A moment bootstrap for the Hubbard model on the strained honeycomb lattice at n = 1

Spin-½ electrons move on an infinite two-dimensional lattice with sites A and B in each cell. Each cell's bonds, with the far end's cell offset in brackets, are of two types:
  α (zigzag chains): B–A(1,0), B–A(0,1), with t = 1
  β (between chains): A–B, with t = 0.7
Each site has three bonds.

  H = −Σ_bonds t T_ij + Σ_sites (U/2) q_i²,

with T_ij = Σ_σ (c†_iσ c_jσ + h.c.) and q_i = n_i − 1. Here U = 4. There is n = 1 electron per site, and e is the ground-state energy per site. Which families of operators raise the lower bound on e most?

Bounds on e are rounded outwards (lower ones down, upper ones up). Gaps and percentages come from the rounded bounds.

For any operators O_a, the matrix ⟨O_a† O_b⟩ is positive semidefinite. The expectation values (moments) of a ground state averaged over the symmetries of H, particle–hole included, obey this. So the least energy of all symmetric moments that do, and that have the given density, is a lower bound, which a sum of squares certifies. Sites are named by position, so B10 is site B of cell (1,0). The equation of motion
  [c↑(A11), H] = −[c↑(B01) + c↑(B10)] + 4(n↓(A11) − ½) c↑(A11) − 0.7 c↑(B11)
suggests which O to try.

Positive density matrices on single bonds, kept throughout, give e ≥ −1.8793. At that optimum the amplitudes g = ⟨c†_i↑ c_j↑⟩ around a site have Σg² = 3 × 0.469² ≈ 0.660, above Pauli's limit ⟨n↑⟩(1 − ⟨n↑⟩) = 0.500 × 0.500 ≈ 0.250. Operators are taken from windows: those of radius 0 to 2, counted in bonds, around the sites B01 A02 B10 A11 A20 hold 5, 12 and 23 sites. Taking as O every c_i and c†_i in the largest window gives −1.2919. That optimum has Σg² = 3 × 0.2681² ≈ 0.216. The site is empty, spin up, spin down or doubly occupied with probabilities 0.039, 0.461, 0.461 and 0.039, for which Cauchy–Schwarz allows 0.461(√0.039 + √0.039)² ≈ 0.072, so no state has these moments. Adding b_iσ = (2n_i,−σ − 1)c_iσ gives −0.7999. With windows of radius 0, 1 and 2 this bound is −1.2787, −0.8277 and −0.7999.

Upper bounds come from trial states. Uncorrelated sites, filled at random so as to minimize just the on-site terms, have energy 0. A Hartree–Fock state (local spins up to 0.36, hardly any net spin) gives e ≤ −0.5696. Separate strips holding 8/9 of the bonds, in matrix-product states of bond dimension 120, give e ≤ −0.6261. A gap is the distance from a lower bound to −0.6261, relative to the energy 0.6261 gained over the uncorrelated sites.

Each round now tries every remaining family and keeps the best. One-site operators fill the window of radius 2, and the others that of radius 1, which has 11 bonds. Here a pair i, j is a bond; a triple i, j, k is any three connected sites; l is two bonds from i; S is the spin. Adjoints and all spin components are included. The 4-site ρ is the density matrix of the sites A00 B00 A01 A10. A ground state also has ⟨[H, O]⟩ = 0, which is tried for number-conserving O of low degree whose equation needs no new moments. Trials above a size limit were skipped. Each entry is the rise of the rounded lower bound, in percent of the distance 0.1738 from −0.7999 to the upper bound, and 0 stands for anything under 0.05.
family | new moments at first | round 1 | round 2 | round 3 | round 4 | round 5 | round 6
{n_i, n_i², S_i, c†_i c_j} | 168 | 0 | 0 | 0 | 0.1 | 0.2 | 0
{c_i c_i, c_i c_j} | 56 | 0 | 0 | 0 | 0 | 0 | 0
q_i c_j | 84 | 9.7 | 0.5 | 0.5 | 0.2 | 0.6 | 0.2
S_i c_j | 104 | 29.0 | kept | kept | kept | kept | kept
c†_i c_j c_j | 83 | 2.0 | 0.2 | 0.2 | 0.2 | 0.8 | kept
S_i S_j | 40 | 0 | 0 | 0 | 0 | 0 | 0
S_i b_j | 104 | 14.8 | 5.1 | 6.6 | kept | kept | kept
c†_i c_j c_k | 637 | 4.6 | 3.1 | not tried | not tried | not tried | not tried
S_i c_l | 232 | 7.9 | 6.3 | kept | kept | kept | kept
4-site ρ | 256 | 9.0 | 1.3 | 0.2 | 0.9 | kept | kept
⟨[H, O]⟩ = 0 | 0 | 0 | 0.1 | 0.1 | 0.1 | 0.1 | 0
Once S_i b_j is in, the gain from 4-site ρ grows from 0.2% to 0.9%. Most of what q_i c_j offered in round 1 is also supplied by S_i c_j.

In the ladder each row adds to those above it. The last columns are some uncertified means at one optimum. Sums and limits use their unrounded values.
added | moments | largest matrix | seconds for this solve alone | lower bound | gap | q_i² | T_ij on α | T_ij on β | S_i·S_j on α | S_i·S_j on β | Σg² | its Cauchy–Schwarz limit
bonds only | 13 | 4 | <0.1 | −1.8793 | 200% | 0.326 | 1.876 | 1.876 | −0.505 | −0.505 | 0.660 | 0.220
c_i | 29 | 23 | <0.1 | −1.2919 | 106% | 0.078 | 1.072 | 1.072 | −0.692 | −0.692 | 0.216 | 0.072
b_i | 65 | 46 | <0.1 | −0.7999 | 28% | 0.202 | 0.965 | 0.683 | −0.444 | −0.365 | 0.146 | 0.161
S_i c_j | 169 | 68 | 0.1 | −0.7495 | 20% | 0.231 | 0.968 | 0.694 | −0.286 | −0.171 | 0.147 | 0.177
S_i c_l | 499 | 104 | 0.5 | −0.7386 | 18% | 0.235 | 0.965 | 0.697 | −0.265 | −0.151 | 0.147 | 0.180
S_i b_j | 769 | 126 | 1 | −0.7272 | 16% | 0.240 | 0.965 | 0.693 | −0.278 | −0.151 | 0.146 | 0.182
4-site ρ | 991 | 126 | 1 | −0.7256 | 16% | 0.241 | 0.966 | 0.691 | −0.275 | −0.148 | 0.147 | 0.183
c†_i c_j c_j | 1176 | 148 | 2 | −0.7242 | 16% | 0.241 | 0.965 | 0.691 | −0.274 | −0.148 | 0.146 | 0.183
q_i c_j | 1391 | 170 | 4 | −0.7238 | 16% | 0.241 | 0.965 | 0.691 | −0.274 | −0.147 | 0.146 | 0.183
A spin with three neighbours has Σ_j S_i·S_j ≥ −1.25. In the row 'b_i', a site holds a spin with probability 0.798, which allows −0.998, yet the sum is −1.253. The later rows respect this to 0.01.

From the bound −0.7238 after round 6, leaving out c_i costs 0.0621; b_i costs 0.0223; S_i c_l costs 0.0111; S_i c_j costs 0.0102; S_i b_j costs 0.0069; 4-site ρ costs 0.0025; c†_i c_j c_j costs 0.0008; q_i c_j costs 0.0004.

The gap 0.0977 of the best bound splits among the terms of H by the difference of their uncertified means:
term | coefficient per site | mean in the bound | in the best trial state | part of the gap
q_i² | 2 | 0.241 | 0.222 | −0.038
T_ij on α bonds | −1 | 0.965 | 0.932 | 0.033
T_ij on β bonds | −0.35 | 0.691 | 0.397 | 0.103

Result: −0.7238 ≤ e ≤ −0.6261, a gap of 16%. The best mean-field energy found, −0.5696, is too high by 0.0565 to 0.1542.